Raising a lower bound with batches of operators: one C≡S bond of the singlet [C]=S

The singlet CS (SMILES [C]=S). It lies along z. Bond lengths in Å: C–S 1.52. We keep 6 electrons in 6 atom-centred combinations of RHF/cc-pVTZ orbitals, and freeze the other 16. They are 1 = sp(C→S), 2 = sp(S→C), 3 = px(C), 4 = px(S), 5 = py(C), 6 = py(S).

Let a_p and b_p remove an up and a down electron from orbital p, and E_pq = a_p†a_q + b_p†b_q. Then H = Σ h_pq E_pq + ½ Σ (pq|rs) (E_pq E_rs − δ_qr E_ps) is defined by these rounded integrals, with h_pq = h_qp and (pq|rs) = (qp|rs) = (rs|pq). Any others are set to zero. That can drop small repulsion integrals, apart from their mean field, which we add to h. With that and the rounding, this H is only a model of the active space. Energies are in millihartree.
h11 = −2908, h22 = −2774, h33 = −2352, h44 = −2439, h55 = −2352, h66 = −2439, h12 = −672, h34 = −156, h56 = −156
(11|11) = 831, (11|22) = 490, (11|33) = 619, (11|44) = 362, (11|55) = 619, (11|66) = 362, (22|22) = 617, (22|33) = 373, (22|44) = 481, (22|55) = 373, (22|66) = 481, (33|33) = 624, (33|44) = 305, (33|55) = 559, (33|66) = 296, (44|44) = 488, (44|55) = 296, (44|66) = 433, (55|55) = 624, (55|66) = 305, (66|66) = 488
(12|12) = 24, (13|13) = 72, (14|14) = 3, (15|15) = 72, (16|16) = 3, (23|23) = 5, (24|24) = 57, (25|25) = 5, (26|26) = 57, (34|34) = 6, (35|35) = 32, (46|46) = 27, (56|56) = 6
(11|12) = 49, (11|34) = 6, (11|56) = 6, (22|12) = 52, (22|34) = 13, (22|56) = 13, (33|12) = 16, (33|34) = −6, (33|56) = −5, (44|12) = 18, (44|34) = 3, (44|56) = 2, (55|12) = 16, (55|34) = −5, (55|56) = −6, (66|12) = 18, (66|34) = 2, (66|56) = 3
(12|34) = 8, (12|56) = 8, (13|14) = 8, (13|23) = 7, (13|24) = 22, (14|23) = 4, (14|24) = 4, (15|16) = 8, (15|25) = 7, (15|26) = 22, (16|25) = 4, (16|26) = 4, (23|24) = 11, (25|26) = 11, (34|56) = 4, (35|46) = 4

E₀ is the lowest energy of this finite-basis H for 6 electrons with total spin 0. ⟨H⟩ is linear in the moments γ_pq = ⟨E_pq⟩ and Γ(pq|rs) = ⟨E_pq E_rs⟩ − δ_qr γ_ps, the spin-free one- and two-electron reduced density matrices (RDMs). As H is real, we can take the state to be real, with γ_pq = γ_qp and Γ(pq|rs) = Γ(rs|pq) = Γ(qp|sr). Minimizing ⟨H⟩ over all values of the moments that meet a chosen set of necessary conditions is a semidefinite program, and gives a lower bound (the variational 2-RDM method, or bootstrap).

Our operators are the excitations E_pq, the triplet excitations M_pq = √6 b_p†a_q, the singlet pairs S_pq = b_q a_p + b_p a_q, the triplet pairs T_pq = √6 a_q a_p, the hole pairs S† and T†, and c_p = √2 a_p and c†. The square roots only clear fractions. Averaging a state over all directions of its spin leaves γ and Γ unchanged, so we always do so, for trial states too. Then γ and Γ determine the averages of our operators' products.

The N-representability conditions that we impose are:
- Sum rules, two for the number of electrons and one for the total spin: Σ γ_pp = 6, Σ_r Γ(pq|rr) = 5γ_pq and Σ_r Γ(pr|rq) = −γ_pq.
- Box bounds: 0 ≤ γ_pp ≤ 2, 0 ≤ Γ(pp|qq) ≤ 4, and any other γ is within ±1 and Γ within ±2.
- ⟨A†A⟩ ≥ 0 for each single operator A above.
- The square O†O has ⟨O†O⟩ ≥ 0 for every real combination O of the operators in a chosen basis, so that their moment matrix ⟨A†B⟩ is positive semidefinite. It has a block for each type of operator, and the constant 1 counts as type E. Complete blocks give the P (S, T), Q (S†, T†) and G (E, M) conditions.

This H is small enough to diagonalize, so we do that first. To make a trial state, we take the main kets of the exact lowest state, and optimize and round their amplitudes. This trial state, which we don't normalize, gives an upper bound. In its kets, pq creates the singlet pair a_p†b_q† + a_q†b_p†, and pp creates a_p†b_p†.
ψ = 100|11 44 66⟩ + 91|12 34 66⟩ + 91|12 44 56⟩ + 86|11 34 66⟩ + 86|11 44 56⟩ + 83|12 44 66⟩ + 73|22 34 66⟩ + 73|22 44 56⟩ + 61|22 34 56⟩ + 56|22 44 66⟩ + 54|12 34 56⟩ + 48|11 34 56⟩ + 46|12 33 66⟩ + 46|12 44 55⟩ + 46|22 33 66⟩ + 46|22 44 55⟩ + 37|11 33 66⟩ + 37|11 44 55⟩ + 25|22 33 56⟩ + 25|22 34 55⟩ + 20|12 33 56⟩ + 20|12 34 55⟩ + 14|11 33 56⟩ + 14|11 34 55⟩ + 8|22 33 55⟩ + 6|13 24 66⟩ + 6|15 26 44⟩ + 6|16 23 45⟩ + 6|22 35 46⟩ − 5|11 22 44⟩ − 5|11 22 66⟩ + 5|12 33 55⟩ + 4|11 35 46⟩ + 4|14 25 36⟩ − 3|11 22 34⟩ − 3|11 22 56⟩ + 3|11 33 55⟩ − 3|22 33 44⟩ − 3|22 55 66⟩ − 2|12 33 44⟩ − 2|12 55 66⟩ + 2|13 26 45⟩ − 2|33 44 56⟩ − 2|34 55 66⟩
Its energy is U ≈ −10622.450, and its correlation energy, counted from the determinant of its most occupied natural orbitals, is 72. The orbitals hold 1.03, 0.97, 0.62, 1.38, 0.62 and 1.38 electrons. By the gap we mean U minus the lower bound, and by a gain or loss a rise or fall of the lower bound. We also solve with complete blocks beforehand, and use that bound and E₀ to judge our progress and decide when to stop.

We start with the operators that act only within orbitals {1, 2}, {3, 4} or {5, 6}:
Complete blocks: c, c†
Block E: 1, E11, E12, E21, E22, E33, E34, E43, E44, E55, E56, E65, E66
Block M: M11, M12, M21, M22, M33, M34, M43, M44, M55, M56, M65, M66
Block S: S11, S12, S22, S33, S34, S44, S55, S56, S66
Block S†: S11†, S12†, S22†, S33†, S34†, S44†, S55†, S56†, S66†
Block T: T12, T34, T56
Block T†: T12†, T34†, T56†
The bound is then −10649.93.

For a large molecule, one solve for each operator is too slow, so here we add batches of up to 5. A candidate is an operator or small group that would give its block a negative eigenvalue at the minimizer, and its square is that of the lowest eigenvector. In each round we shortlist up to 80 candidates, by cheap estimates that use ψ. Choices are made before rounding, and ties or very near ties are broken arbitrarily. Gains, losses and computed bounds follow from the rounded gaps, so a very small gain or loss shows as zero. Moments, matrix entries, weights and other diagnostics are each rounded from unrounded values, so they can disagree in the last digits, or show as zero when small. Numbers are computed in floating point unless they are called proved. Proved bounds are rounded outwards, and the windows between them come from the printed numbers, as do percentages. By the minimizer we mean the optimal moments, taken near their analytic centre if they aren't unique.

If a square averages to −v at the minimizer, forcing it up to zero should raise the bound by about kv²/2, where k is its stiffness. A new operator often gains more than that, since it allows other squares too. One extra solve gives the stiffness of every square: 1/k = gᵀ(∇²Φ)⁻¹g, where g is the gradient of that average with respect to the independent moments, and Φ = −μ Σ log det is the interior-point solver's barrier, summed over the blocks and scalar inequalities, at the central path's point with μ = gap/200.

Candidates can overlap, if they push the minimizer the same way. With C_ij = g_iᵀ(∇²Φ)⁻¹g_j, the overlap of two is C_ij/√(C_ii C_jj), and a batch's joint estimate is the maximum of w·v − wᵀCw/2 over weights w ≥ 0. We fill batches in several ways: by violation per operator, by estimate per operator, by whatever adds most to the joint estimate per operator, and by estimate within each of the two most promising blocks, if that gives a full batch that is new. To offset the factors √6, we divide the violations in blocks M, T and T† by 3 before comparing them. We then solve again for each batch and keep the best. The gains of single candidates and pairs are shown only for comparison, and the pairs are mostly those with the lowest and highest overlaps.

The dual solution is a certificate: it writes ⟨H⟩ as the bound plus nonnegative terms, such as weighted squares. A term's slack is its value in ψ, so the slacks add up to the gap and show where the bound, or ψ, falls short. In a tight certificate, an operator's square can therefore have a large weight only if the operator nearly annihilates ψ. A certificate's split into squares isn't unique, so squares that we quote in different places can come from different splits.

Round 1. The gap is 27.48.
Terms with most slack, taking at most one from each block: the square of M22 + 0.86 M12 − 0.44 M21 − 0.2 M43 + … with weight 76 has 6; the square of E44 + E66 + 0.88 E22 − 4.04 + … with weight 138 has 3.6; the square of S35 with weight 20 has 2.2.
The candidates in any of the batches:
add | lowest eigenvector of the enlarged matrix | eigenvalue −v | eigenvector's square in ψ | k | kv²/2 | gain
S35, S36 | S35 − 0.3 S36 | −0.075 | 0.015 | 3100 | 8.7 | 5.06
S35, S36, S45, S46 | 0.8 S35 + 0.4 S46 − 0.3 S36 − 0.3 S45 | −0.17 | 0.022 | 950 | 14 | 8.10
S36†, S46† | S46† + 0.3 S36† | −0.075 | 0.015 | 3500 | 10 | 5.34
Some pairs of them:
one | other | overlap | gain from both
S35, S36 | S36†, S46† | 0.09 | 5.83
S35, S36, S45, S46 | S36†, S46† | 0.17 | 8.65
The batches:
filled by | candidates | sum of estimates | joint estimate | gain
most violated | S35, S36, S45, S46 | 14 | 14 | 8.10
highest estimates | S36†, S46†; S35, S36 | 18.7 | 17 | 5.83
best joint estimate | S36†, S46†; S35, S36 | 18.7 | 17 | 5.83
We keep S35, S36, S45 and S46. The operator S46 − 1.5 S36 takes an electron from the antibonding combination of px(S) and px(C), φ4 − 1.5φ3 (where φ_p is orbital p), which holds only 0.05 electrons. So its square averages to only 0.12 in ψ, against 0.87 for S46 alone. The new certificate has S46 in the square of S35 − 0.41 S36 − 0.41 S45 + 0.38 S46, with weight 56.

Round 2. The gap is 19.38.
The off-diagonal moments that lower the minimizer's energy most, relative to ψ, are Γ(13|31) = −0.42 (−0.33 in ψ; coefficient 72 in ⟨H⟩, counting every term with this moment), Γ(15|51) = −0.42 (−0.33 in ψ; coefficient 72 in ⟨H⟩), Γ(24|42) = −0.77 (−0.67 in ψ; coefficient 57 in ⟨H⟩) and Γ(26|62) = −0.77 (−0.67 in ψ; coefficient 57 in ⟨H⟩).
The candidates in any of the batches:
add | eigenvector | −v | in ψ | k | kv²/2 | gain
E31, E32, E41 | 0.8 E31 + 0.4 E41 − 0.4 E32 | −0.026 | 0.010 | 4600 | 1.6 | 1.44
S13, S14, S23, S24 | 0.6 S13 + 0.5 S24 − 0.5 S23 − 0.3 S14 | −0.072 | 0.017 | 350 | 0.91 | 1.39
S13, S23 | 0.8 S13 − 0.5 S23 | −0.028 | 0.017 | 1300 | 0.51 | 0.46
S14†, S24† | 0.8 S24† + 0.5 S14† | −0.028 | 0.017 | 1100 | 0.43 | 0.42
Some pairs of them:
one | other | overlap | gain from both
E31, E32, E41 | S14†, S24† | 0.41 | 1.46
S13, S14, S23, S24 | S14†, S24† | 0.78 | 1.51
S13, S23 | S14†, S24† | 0.82 | 0.46
The batches:
filled by | candidates | sum of estimates | joint estimate | gain
most violated | S13, S14, S23, S24 | 0.91 | 0.89 | 1.39
highest estimates | E31, E32, E41; S13, S23 | 2.11 | 1.6 | 1.47
best joint estimate | E31, E32, E41; S14†, S24† | 2.03 | 1.6 | 1.46
We keep E31, E32, E41, S13 and S23. The operator E31 − E32 takes an electron from the antibonding combination of sp(C→S) and sp(S→C), φ1 − φ2, which holds only 0.016 electrons. So its square averages to only 0.027 in ψ, against 0.71 for E31 alone. The new certificate has E31 in the square of E31 − 0.58 E32 + 0.54 E41, with weight 53.

Round 3. The gap is 17.91.
Terms with most slack: the square of M11 − 0.59 M12 + 0.53 M21 + 0.16 M43 + … with weight 113 has 4.5; the square of E66 + 0.97 E44 + 0.88 E22 − 3.36 + … with weight 207 has 1.8; the square of S11† + 0.63 S12† + 0.33 S55† + 0.31 S33† + … with weight 27 has 1.6.
The candidates in any of the batches:
add | eigenvector | −v | in ψ | k | kv²/2 | gain
E24 | 0.8 E31 − 0.4 E32 + 0.4 E41 − 0.1 E24 | −0.0065 | 0.012 | 15000 | 0.32 | 0.42
E42 | 0.7 E42 + 0.6 E31 − 0.2 E32 − 0.04 E41 | −0.038 | 0.0028 | 560 | 0.40 | 1.25
E53, E54, E63 | 0.7 E53 + 0.7 E63 − 0.2 E54 | −0.033 | 0.0015 | 1800 | 1.0 | 1.12
S15, S25 | 0.8 S15 − 0.6 S25 | −0.029 | 0.014 | 2200 | 0.93 | 1.20
S15†, S16†, S25†, S26† | 0.6 S26† + 0.5 S16† + 0.5 S15† + 0.3 S25† | −0.061 | 0.016 | 580 | 1.1 | 1.41
S16†, S26† | 0.8 S26† + 0.6 S16† | −0.030 | 0.014 | 1700 | 0.77 | 0.89
Some pairs of them:
one | other | overlap | gain from both
E24 | E53, E54, E63 | −0.04 | 1.60
E42 | E53, E54, E63 | 0.02 | 2.17
S15, S25 | S15†, S16†, S25†, S26† | 0.53 | 2.16
S15, S25 | S16†, S26† | 0.75 | 1.20
The batches:
filled by | candidates | sum of estimates | joint estimate | gain
most violated | E42; S15†, S16†, S25†, S26† | 1.50 | 1.4 | 3.28
highest estimates | S15, S25; E42; S16†, S26† | 2.10 | 1.1 | 2.68
best joint estimate | S15, S25; E53, E54, E63 | 1.93 | 1.9 | 2.06
block E only | E42; E53, E54, E63; E24 | 1.72 | 1.7 | 2.86
We keep E42, S15†, S16†, S25† and S26†. The operator E42 − E41 takes an electron from the antibonding combination of sp(S→C) and sp(C→S), φ2 − φ1, which holds only 0.016 electrons. So its square averages to only 0.011 in ψ, against 0.29 for E42 alone. The new certificate has E42 in the square of E42 − 0.43 E41 + 0.3 E31 + 0.03 E32, with weight 113, and its cross terms with E42 supply 7.6 of the coefficient 22 of Γ(23|42) in ⟨H⟩.

Round 4. The gap is 14.63.
The candidates in any of the batches:
add | eigenvector | −v | in ψ | k | kv²/2 | gain
E13 | 0.6 E42 − 0.6 E41 − 0.3 E31 − 0.2 E13 + … | −0.0068 | 0.0067 | 12000 | 0.28 | 0.46
E15, E26 | 0.8 E15 + 0.5 E26 | −0.037 | 0.0080 | 1000 | 0.68 | 0.62
E24 | 0.6 E41 − 0.6 E42 + 0.4 E31 − 0.09 E24 + … | −0.0058 | 0.0058 | 16000 | 0.27 | 0.42
E51, E62 | 0.8 E62 + 0.5 E51 | −0.038 | 0.0084 | 1000 | 0.72 | 0.60
S14, S24 | 0.6 S13 − 0.6 S23 + 0.5 S24 − 0.3 S14 | −0.021 | 0.0049 | 1500 | 0.33 | 0.61
S24 | 0.8 S23 − 0.6 S13 − 0.3 S24 | −0.010 | 0.0082 | 5700 | 0.29 | 0.42
Some pairs of them:
one | other | overlap | gain from both
E13 | E24 | 0.88 | 0.46
E15, E26 | E51, E62 | 0.97 | 0.74
E15, E26 | S14, S24 | −0.57 | 2.27
E24 | S14, S24 | 0.06 | 1.04
The batches:
filled by | candidates | sum of estimates | joint estimate | gain
most violated | E51, E62; E15, E26; S24 | 1.69 | 1.4 | 1.38
highest estimates | E51, E62; E15, E26; E13 | 1.68 | 1.0 | 1.22
best joint estimate | E51, E62; S14, S24; E24 | 1.32 | 2.4 | 2.39
We keep E24, E51, E62, S14 and S24. To see why E62 and E51 go together, note that E62|22 34 56⟩ = −E51|12 34 66⟩. These kets have amplitudes 61 and 91 in ψ, so they cancel in E62 + 0.67 E51. Its square averages to 0.013 in ψ, against 0.29 for E62 alone. The new certificate has E51 in the square of E62 + 0.63 E51, with weight 40.

Round 5. The gap is 12.24.
Off the diagonal, the energy is lowered most by Γ(15|51) = −0.37 (−0.33 in ψ; coefficient 72 in ⟨H⟩), Γ(15|15) = −0.040 (−0.007 in ψ; coefficient 72 in ⟨H⟩), Γ(26|62) = −0.71 (−0.67 in ψ; coefficient 57 in ⟨H⟩) and Γ(26|26) = −0.05 (−0.01 in ψ; coefficient 57 in ⟨H⟩).
The candidates in any of the batches:
add | eigenvector | −v | in ψ | k | kv²/2 | gain
E23 | 0.6 E31 + 0.5 E41 − 0.4 E32 + 0.2 E23 + … | −0.0013 | 0.0043 | 35000 | 0.03 | 0.08
E35, E36, E45 | 0.7 E45 + 0.7 E35 − 0.2 E36 | −0.032 | 0.0014 | 1600 | 0.82 | 0.77
E35, E36, E45, E46 | 0.7 E45 + 0.5 E35 − 0.4 E46 − 0.3 E36 | −0.054 | 0.0021 | 770 | 1.1 | 1.05
E52 | 0.7 E51 + 0.6 E62 − 0.4 E52 | −0.014 | 0.0016 | 5400 | 0.53 | 0.66
E61 | 0.9 E62 − 0.4 E61 + 0.3 E51 | −0.011 | 0.0017 | 9300 | 0.56 | 0.70
S15, S25 | 0.8 S15 − 0.6 S25 | −0.015 | 0.0059 | 6300 | 0.71 | 0.75
Some pairs of them:
one | other | overlap | gain from both
E23 | E35, E36, E45, E46 | −0.01 | 1.14
E35, E36, E45 | E61 | 0.13 | 1.40
E52 | E61 | −0.37 | 2.14
E52 | S15, S25 | 0.37 | 1.13
The batches:
filled by | candidates | sum of estimates | joint estimate | gain
most violated | E52; E35, E36, E45, E46 | 1.63 | 2.1 | 1.82
highest estimates | E52; E61; S15, S25; E23 | 1.83 | 2.3 | 2.74
best joint estimate | E52; E61; E35, E36, E45 | 1.91 | 2.7 | 2.90
We keep E35, E36, E45, E52 and E61. The operator E36 − 1.5 E35 takes an electron from the antibonding combination of py(S) and py(C), φ6 − 1.5φ5, which holds only 0.05 electrons. So its square averages to only 0.15 in ψ, against 0.94 for E36 alone. The new certificate has E36 in the square of E35 + 0.99 E45 − 0.3 E36, with weight 18.

Round 6. The gap is 9.34.
Slack in each block or other part of the certificate, leaving out any that rounds to zero: E 3.2, M 2.2, S 1.3, S† 2.1, T† 0.5.
Terms with most slack: the square of M11 + 0.9 M22 + 0.64 M66 + 0.41 M55 + … with weight 48 has 1.4; the square of S11† + 0.59 S12† − 0.38 S66† − 0.34 S44† + … with weight 26 has 1.4.
The candidates in any of the batches:
add | eigenvector | −v | in ψ | k | kv²/2 | gain
E15 | 0.7 E62 − 0.6 E61 + 0.3 E52 − 0.2 E15 + … | −0.0077 | 0.0065 | 12000 | 0.36 | 0.53
E16 | 0.6 E61 − 0.5 E62 + 0.5 E51 + 0.08 E16 + … | −0.0047 | 0.0040 | 25000 | 0.28 | 0.38
E23 | 0.7 E31 + 0.5 E41 − 0.5 E32 + 0.2 E23 + … | −0.0015 | 0.0053 | 52000 | 0.06 | 0.14
E25 | 0.7 E62 − 0.6 E61 + 0.3 E52 + 0.1 E25 + … | −0.0035 | 0.0027 | 30000 | 0.18 | 0.29
E26 | 0.6 E62 − 0.6 E61 − 0.4 E51 + 0.09 E26 + … | −0.0062 | 0.0053 | 19000 | 0.37 | 0.51
E46 | 0.7 E45 − 0.6 E46 − 0.3 E36 + 0.2 E35 | −0.019 | 0.0021 | 910 | 0.16 | 0.21
S15, S25 | 0.8 S15 − 0.6 S25 | −0.011 | 0.0042 | 5300 | 0.32 | 0.39
S45†, S46† | 0.9 S46† + 0.4 S45† | −0.012 | 0.0072 | 1300 | 0.09 | 0.18
Some pairs of them:
one | other | overlap | gain from both
E15 | E16 | 0.88 | 0.59
E16 | E26 | 0.92 | 0.55
E16 | S45†, S46† | 0.14 | 0.48
E46 | S45†, S46† | −0.27 | 0.56
The batches:
filled by | candidates | sum of estimates | joint estimate | gain
most violated | E46; E15; E26; S45†, S46† | 0.98 | 0.67 | 1.03
highest estimates | E26; E15; E16; E25; E46 | 1.35 | 0.55 | 2.45
best joint estimate | E26; E46; S15, S25; E23 | 0.91 | 0.84 | 1.17
We keep E15, E16, E25, E26 and E46. The operator E26 + E16 puts an electron into the bonding combination of sp(S→C) and sp(C→S), φ2 + φ1, which already holds 1.98 electrons. So its square averages to only 0.025 in ψ, against 0.71 for E26 alone. The new certificate has E26 in the square of E51 − 0.66 E52 + 0.45 E61 − 0.27 E26 − 0.12 E16 + …, with weight 104, and its cross terms with E26 supply 7.1 of the coefficient 8 of Γ(16|62) in ⟨H⟩.

Round 7. The gap is 6.89.
Slack by part: E 2.9, M 1.2, S 0.7, S† 1.5, T 0.1, T† 0.5.
Off the diagonal, the energy is lowered most by Γ(13|31) = −0.36 (−0.33 in ψ; coefficient 72 in ⟨H⟩), Γ(13|13) = −0.033 (−0.007 in ψ; coefficient 72 in ⟨H⟩), Γ(24|24) = −0.037 (−0.011 in ψ; coefficient 57 in ⟨H⟩) and Γ(24|42) = −0.699 (−0.674 in ψ; coefficient 57 in ⟨H⟩).
The candidates in any of the batches:
add | eigenvector | −v | in ψ | k | kv²/2 | gain
E13, E23 | 0.7 E13 + 0.5 E23 − 0.3 E42 + 0.2 E41 + … | −0.022 | 0.0040 | 3300 | 0.80 | 0.81
E14 | 0.8 E42 + 0.3 E31 − 0.3 E41 + 0.3 E14 + … | −0.0032 | 0.0031 | 16000 | 0.08 | 0.14
E63, E64 | 0.6 E45 + 0.4 E63 − 0.4 E46 − 0.3 E64 + … | −0.011 | 0.0057 | 1500 | 0.09 | 0.17
S45†, S46† | 0.9 S46† + 0.4 S45† | −0.014 | 0.0072 | 1100 | 0.11 | 0.13
Some pairs of them:
one | other | overlap | gain from both
E13, E23 | E14 | 0.02 | 1.38
E13, E23 | E63, E64 | −0.43 | 1.28
E13, E23 | S45†, S46† | 0.27 | 0.83
E14 | S45†, S46† | −0.07 | 0.27
The batches:
filled by | candidates | sum of estimates | joint estimate | gain
most violated | E13, E23; S45†, S46†; E14 | 0.99 | 0.86 | 1.55
highest estimates | E13, E23; E14; S45†, S46† | 0.99 | 0.86 | 1.55
best joint estimate | E13, E23; E63, E64; E14 | 0.97 | 1.8 | 1.97
We keep E13, E14, E23, E63 and E64. Note that E14|12 44 56⟩ = −E24|11 44 56⟩. These kets have amplitudes 91 and 86 in ψ, so they cancel in E14 + 1.1 E24. Its square averages to 0.038 in ψ, against 0.68 for E14 alone. The new certificate has E14 in the square of E24 − 0.64 E31 + 0.55 E14 − 0.51 E41 + …, with weight 54.

Round 8. The gap is 4.92.
Terms with most slack: the square of E44 + 0.94 E66 + 0.78 E22 − 3.17 + … with weight 204 has 1.0; the square of T12† + 0.4 T56† + 0.2 T34† with weight 113 has 0.34.
Off the diagonal, the energy is lowered most by Γ(15|15) = −0.022 (−0.007 in ψ; coefficient 72 in ⟨H⟩), Γ(13|13) = −0.021 (−0.007 in ψ; coefficient 72 in ⟨H⟩), Γ(26|26) = −0.028 (−0.011 in ψ; coefficient 57 in ⟨H⟩) and Γ(24|24) = −0.027 (−0.011 in ψ; coefficient 57 in ⟨H⟩).
The candidates in any of the batches:
add | eigenvector | −v | in ψ | k | kv²/2 | gain
E53 | 0.5 E53 − 0.5 E35 − 0.4 E46 + 0.4 E64 + … | −0.018 | 0.0011 | 1300 | 0.21 | 0.23
E54 | 0.6 E64 − 0.5 E63 − 0.4 E35 + 0.2 E54 + … | −0.011 | 0.0033 | 4900 | 0.30 | 0.33
S15, S16, S25, S26 | 0.6 S15 − 0.5 S25 + 0.4 S26 − 0.4 S16 | −0.020 | 0.0008 | 2300 | 0.46 | 0.36
S15, S25, S26 | 0.8 S25 − 0.6 S15 − 0.2 S26 | −0.011 | 0.0026 | 4100 | 0.25 | 0.27
S45†, S46† | 0.9 S46† + 0.4 S45† | −0.012 | 0.0066 | 1900 | 0.14 | 0.14
Some pairs of them:
one | other | overlap | gain from both
E53 | E54 | 0.34 | 0.75
E53 | S15, S25, S26 | −0.09 | 0.54
E54 | S45†, S46† | 0.32 | 0.36
The batches:
filled by | candidates | sum of estimates | joint estimate | gain
most violated | E53; E54; S45†, S46† | 0.65 | 0.45 | 0.80
highest estimates | E54; E53; S15, S25, S26 | 0.76 | 0.68 | 1.07
best joint estimate | E54; S15, S16, S25, S26 | 0.76 | 0.77 | 0.69
We keep E53, E54, S15, S25 and S26.

With 39 operators added, the bound is −10626.30 and the gap is 3.85. We stop here, because little is left to gain in this way.

To judge what completing one block would gain, we can add up kv²/2 over the negative eigenvectors that it would have at the last minimizer:
block | lowest eigenvalue | Σ kv²/2 | gain
M | −0.022 | 0.19 | 0.41
S | −0.0064 | 0.08 | 0.12
S† | −0.011 | 0.13 | 0.28
T | −0.010 | 0.10 | 0.11
T† | −0.0073 | 0.04 | 0.09
Completing every block, which gives all of P, Q and G, would leave a gap of 3.35. Adding the T1 and T2 conditions as well, ⟨O†O + OO†⟩ ≥ 0 for every cubic O, would leave 0.764.

The sum-of-squares certificate for the conditions that we chose, rounded to rational numbers and verified in exact arithmetic, proves E₀ ≥ −10626.31. These are some of its main squares:
weight | operator | slack
305 | E22 + 0.63 E44 + 0.61 E66 − 2.38 + … | 0.51
115 | E44 + 0.7 E66 − 0.52 E43 − 2.45 + … | 0.51
61 | E31 − 0.64 E32 + 0.62 E23 − 0.62 E24 + … | 0.34
57 | E51 − 0.63 E52 + 0.63 E25 − 0.61 E26 + … | 0.33
47 | S12 − 0.59 S22 − 0.54 S11 − 0.27 S33 + … | 0.16
35 | M22 − 0.71 M21 + 0.65 M12 − 0.54 M43 + … | 0.15

With the trial state, we have proved −10626.31 ≤ E₀ ≤ −10622.45, a window of 3.86, or 5.4% of ψ's correlation energy. Our earlier diagonalization gave E₀ ≈ −10622.92, so the lower bound is off by 3.39 and the upper by 0.47.